Is the CCSD density matrix that of any state? BiH₂⁺ with Bi–H at 2.6 Å, (6e, 6o)

The model geometry is C2v, with these bond lengths in Å: each Bi–H 1.79. Angle: H1–Bi–H2 89°. From there Bi–H1 and Bi–H2 are set to 2.6 Å, the pieces moving rigidly. H is the Coulomb Hamiltonian of 6 electrons in the 6 natural orbitals of a ¹A₁ CASSCF/def2-SVP (core potential on Bi) solution, with 9 inner orbitals (4 a₁, 1 a₂, 2 b₁, 2 b₂) kept full. This finite model is defined by its integrals in double precision, and its lower bounds say nothing about the continuum.

Orbitals (C2v labels; main atomic weights):
1 (a₁): Bi 6s
2 (a₁): σ(Bi–H); Bi 6p 55%, H 1s 44%
3 (b₂): σ(Bi–H); Bi 6p 53%, H 1s 46%
4 (b₂): σ*(Bi–H); H 1s 53%, Bi 6p 46%
5 (a₁): σ*(Bi–H); H 1s 54%, Bi 6p 44%
6 (b₁): Bi 6pπ

The determinant Φ with occupations |222000⟩ lies at −214.2393 hartree. E is H's lowest singlet eigenvalue, in millihartree (mEh) from there, and −E will be called the correlation energy. Which positivity conditions do the CCSD moments break, and does that take the CCSD energy below E?

Energy bounds are rounded outwards (lower ones down, upper ones up), and the Hartree–Fock, MP2, CCSD and CCSD(T) energies towards E. The bounds' gaps, and the percentages that follow, come from the printed numbers.

⟨H⟩ is linear in the one- and two-electron density matrices (the moments), so its minimum under conditions that every state obeys is a lower bound, here certified in interval arithmetic. The minimizing moments are called the optimum. With annihilators a, occupations n = a†a and their total N, ⟨B†B⟩ ≥ 0 for any linear combination B of monomials aa (D), a†a† (Q) or a†a (G). For aaa (T1) or a†aa (T2), the three-electron terms cancel in ⟨B†B + BB†⟩ ≥ 0. The moments are spin-invariant, and obey the sum rules ⟨X(N − 6)⟩ = ⟨XS_z⟩ = 0 for X = 1 or a†a.

Full CI (56 ¹A₁ functions) gives a state Ψ with the leading weights |222000⟩ 0.762, |211110⟩ 0.101, |220200⟩ 0.043, |202020⟩ 0.039, |202200⟩ 0.014, |220020⟩ 0.014. Ψ proves E ≤ −117.163 and is numerically exact, so a lower bound's gap to that is its own slack. MP2, CCSD (iterated from the CISD amplitudes) and CCSD(T) are floating-point values for the same H, on the restricted Hartree–Fock solution that Φ relaxes to. Its HOMO–LUMO gap is 0.38 hartree. In mEh from Φ, it lies at −1.050, MP2 at −62.810, CCSD at −117.369 and CCSD(T) at −117.437.

The CCSD moments are symmetrized matrix elements between its left (Λ) and right states. They obey the sum rules and give its energy, but since the two states differ, squares need not be positive. Like the optima, they are uncertified. In this selection, n with no arrow counts both spins, and S is an orbital's spin.
rounded mean of | Ψ | CCSD | DQG+T1+T2 | DQG
n₁ | 1.980 | 1.980 | 1.980 | 1.975
n₂ | 1.759 | 1.753 | 1.758 | 1.748
n₃ | 1.753 | 1.749 | 1.753 | 1.738
n₄ | 0.248 | 0.254 | 0.248 | 0.259
n₅ | 0.239 | 0.243 | 0.240 | 0.251
n₆ | 0.022 | 0.021 | 0.022 | 0.028
a†₄↑a†₄↓a₃↓a₃↑ | −0.207 | −0.215 | −0.208 | −0.254
a†₅↑a†₅↓a₂↓a₂↑ | −0.199 | −0.207 | −0.200 | −0.243
a†₄↑a†₄↓a₂↓a₂↑ | −0.120 | −0.113 | −0.119 | −0.092
S₄·S₅ | −0.076 | −0.087 | −0.077 | −0.064
S₂·S₃ | −0.076 | −0.087 | −0.077 | −0.065

An eigenvalue is the least value of a condition's mean square over B with coefficients of norm 1. For the CCSD moments:
condition | eigenvalue | its operator B
D | −0.0025 | 0.77 a₅↓a₅↑ − 0.62 a₄↓a₄↑ + 0.12 a₂↓a₂↑ + …
Q | −0.0025 | 0.72 a†₃↑a†₃↓ − 0.67 a†₂↑a†₂↓ + 0.10 a†₄↑a†₄↓ + …
G | −0.0030 | 0.50 a†₃↑a₅↑ − 0.50 a†₃↓a₅↓ − 0.46 a†₂↑a₄↑ + 0.46 a†₂↓a₄↓ + 0.15 a†₄↑a₂↑ + …
T1 | −0.00063 | 0.68 a₅↓a₅↑a₂↑ + 0.40 a₅↑a₄↑a₃↓ − 0.36 a₄↓a₄↑a₂↑ + 0.32 a₅↓a₅↑a₁↑ − 0.24 a₅↑a₄↓a₃↑ + …
T2 | −0.0054 | 0.40 n₄↓a₃↑ + 0.36 n₄↑a₃↑ − 0.31 a†₃↓a₄↓a₄↑ + 0.30 n₅↑a₃↑ − 0.28 a†₅↓a₄↓a₂↑ + …

CCSD violates D, for example on orbitals 2 [σ(Bi–H)] and 4, 5 [σ*(Bi–H)]. Take B₁ = a₂↓a₂↑, B₂ = a₄↓a₄↑ and B₃ = a₅↓a₅↑.
rounded mean of | Ψ | CCSD
B₁†B₁ = n₂↑n₂↓ | 0.8272 | 0.8163
B₂†B₂ = n₄↑n₄↓ | 0.0726 | 0.0677
B₃†B₃ = n₅↑n₅↓ | 0.0683 | 0.0624
B₁†B₂ = a†₂↑a†₂↓a₄↓a₄↑ | −0.1196 | −0.1129
B₁†B₃ = a†₂↑a†₂↓a₅↓a₅↑ | −0.1991 | −0.2071
B₂†B₃ = a†₄↑a†₄↓a₅↓a₅↑ | 0.0489 | 0.0540
For B = B₁ − 2B₂ + 5B₃, the last column gives ⟨B†B⟩ = 0.8163 + 4×0.0677 + 25×0.0624 + 4×0.1129 − 10×0.2071 − 20×0.0540 = −0.0523, against 0.3345 in Ψ.

CCSD violates Q, for example on orbitals 2, 3 [σ(Bi–H)] and 4 [σ*(Bi–H)]. Take B₁ = a†₄↑a†₄↓, B₂ = a†₃↑a†₃↓ and B₃ = a†₂↑a†₂↓.
rounded mean of | Ψ | CCSD
B₁†B₁ = (1−n₄↑)(1−n₄↓) = 1 − n₄↑ − n₄↓ + n₄↑n₄↓ | 0.8250 | 0.8141
B₂†B₂ = (1−n₃↑)(1−n₃↓) = 1 − n₃↑ − n₃↓ + n₃↑n₃↓ | 0.0722 | 0.0663
B₃†B₃ = (1−n₂↑)(1−n₂↓) = 1 − n₂↑ − n₂↓ + n₂↑n₂↓ | 0.0686 | 0.0635
B₁†B₂ = a₄↓a₄↑a†₃↑a†₃↓ = a†₃↑a†₃↓a₄↓a₄↑ | −0.2073 | −0.2150
B₁†B₃ = a₄↓a₄↑a†₂↑a†₂↓ = a†₂↑a†₂↓a₄↓a₄↑ | −0.1196 | −0.1129
B₂†B₃ = a₃↓a₃↑a†₂↑a†₂↓ = a†₂↑a†₂↓a₃↓a₃↑ | 0.0489 | 0.0541
For B = B₁ + 5B₂ − 2B₃, the last column gives ⟨B†B⟩ = 0.8141 + 25×0.0663 + 4×0.0635 − 10×0.2150 + 4×0.1129 − 20×0.0541 = −0.0548, against 0.3318 in Ψ.

CCSD violates G, for example on orbitals 2, 3 [σ(Bi–H)] and 4, 5 [σ*(Bi–H)]. Take B₁ = a†₅↑a₃↓, B₂ = a†₄↑a₂↓ and B₃ = a†₃↑a₅↓.
rounded mean of | Ψ | CCSD
B₁†B₁ = n₃↓(1−n₅↑) = n₃↓ − n₃↓n₅↑ | 0.8084 | 0.7917
B₂†B₂ = n₂↓(1−n₄↑) = n₂↓ − n₂↓n₄↑ | 0.8071 | 0.7893
B₃†B₃ = (1−n₃↑)n₅↓ = n₅↓ − n₃↑n₅↓ | 0.0513 | 0.0384
B₁†B₂ = a†₃↓a₅↑a†₄↑a₂↓ = −a†₃↓a†₄↑a₅↑a₂↓ | −0.0362 | −0.0377
B₁†B₃ = a†₃↓a₅↑a†₃↑a₅↓ = −a†₃↑a†₃↓a₅↓a₅↑ | 0.1192 | 0.1086
B₂†B₃ = a†₂↓a₄↑a†₃↑a₅↓ = a†₂↓a†₃↑a₅↓a₄↑ | −0.1505 | −0.1466
For B = 2B₁ − 3B₂ − 15B₃, the last column gives ⟨B†B⟩ = 4×0.7917 + 9×0.7893 + 225×0.0384 + 12×0.0377 − 60×0.1086 − 90×0.1466 = −0.3471, against 1.7774 in Ψ.

CCSD violates T1, for example on orbitals 3 [σ(Bi–H)] and 4, 5 [σ*(Bi–H)]. Take B₁ = a₅↑a₄↓a₃↑ and B₂ = a₅↑a₄↑a₃↓ (braces are anticommutators).
rounded mean of | Ψ | CCSD
{B₁†, B₁} = n₃↑n₄↓n₅↑ + (1−n₃↑)(1−n₄↓)(1−n₅↑) = 1 − n₃↑ − n₄↓ − n₅↑ + n₃↑n₄↓ + n₃↑n₅↑ + n₄↓n₅↑ | 0.04570 | 0.04967
{B₂†, B₂} = n₃↓n₄↑n₅↑ + (1−n₃↓)(1−n₄↑)(1−n₅↑) | 0.00060 | 0.00122
{B₁†, B₂} = [n₅↑ + (1−n₅↑)]a†₃↑a†₄↓a₄↑a₃↓ = a†₃↑a†₄↓a₄↑a₃↓ | 0.00498 | 0.00823
In the last column the cross term's size exceeds the Cauchy–Schwarz limit √(0.04967×0.00122) = 0.00778. For B = B₁ − 6B₂, ⟨B†B + BB†⟩ = 0.04967 + 36×0.00122 − 12×0.00823 = −0.00517, against 0.00754 in Ψ.

CCSD violates T2, for example on orbitals 2, 3 [σ(Bi–H)] and 4, 5 [σ*(Bi–H)]. Take B₁ = a†₂↓a₄↑a₃↑ and B₂ = a†₄↓a₅↑a₄↑.
rounded mean of | Ψ | CCSD
{B₁†, B₁} = (1−n₂↓)n₃↑n₄↑ + n₂↓(1−n₃↑)(1−n₄↑) = n₂↓ − n₂↓n₃↑ − n₂↓n₄↑ + n₃↑n₄↑ | 0.02881 | 0.02865
{B₂†, B₂} = n₄↑(1−n₄↓)n₅↑ + (1−n₄↑)n₄↓(1−n₅↑) | 0.00056 | 0.00120
{B₁†, B₂} = −[n₄↑ + (1−n₄↑)]a†₃↑a†₄↓a₅↑a₂↓ = −a†₃↑a†₄↓a₅↑a₂↓ | −0.00393 | −0.00633
In the last column the cross term's size exceeds the Cauchy–Schwarz limit √(0.02865×0.00120) = 0.00586. For B = B₁ + 4B₂, ⟨B†B + BB†⟩ = 0.02865 + 16×0.00120 − 8×0.00633 = −0.00279, against 0.00633 in Ψ.

The lower bounds L are:
conditions | L | gap over −E | seconds
DQ | −183.765 | 57% | 0.08
DQG | −121.070 | 3.3% | 0.1
DQG+T1 | −118.093 | 0.79% | 0.2
DQG+T1+T2 | −117.253 | 0.077% | 0.7
Each comes with an identity ⟨H⟩ − L = a sum of squares, which holds for any moments that obey the sum rules. Split by condition, the certificates found give, in mEh:
certificate | moments | D | Q | G | T1 | T2 | rounding | ⟨H⟩ − L
DQ | Ψ | 25.299 | 41.303 | – | – | – | 0.000 | 66.602
DQ | CCSD | 25.129 | 41.266 | – | – | – | 0.001 | 66.396
DQG | Ψ | 0.190 | 0.567 | 3.149 | – | – | 0.001 | 3.907
DQG | CCSD | 0.163 | 0.495 | 3.042 | – | – | 0.001 | 3.701
DQG+T1 | Ψ | 0.029 | 0.229 | 0.363 | 0.309 | – | 0.000 | 0.930
DQG+T1 | CCSD | −0.041 | 0.106 | 0.341 | 0.317 | – | 0.001 | 0.724
DQG+T1+T2 | Ψ | 0.013 | 0.013 | 0.016 | 0.004 | 0.045 | −0.001 | 0.090
DQG+T1+T2 | CCSD | −0.025 | −0.176 | 0.103 | 0.004 | −0.023 | 0.001 | −0.116

Only DQG+T1+T2 shows that CCSD is below E, and puts it at least 0.116 mEh below (about 0.099% of −E). The most negative term of the DQG+T1+T2 certificate is from Q. Only DQG+T1+T2 shows that CCSD(T) is below E, and puts it at least 0.184 mEh below (about 0.16% of −E). MP2 is at least 54.353 mEh above E (about 46% of −E).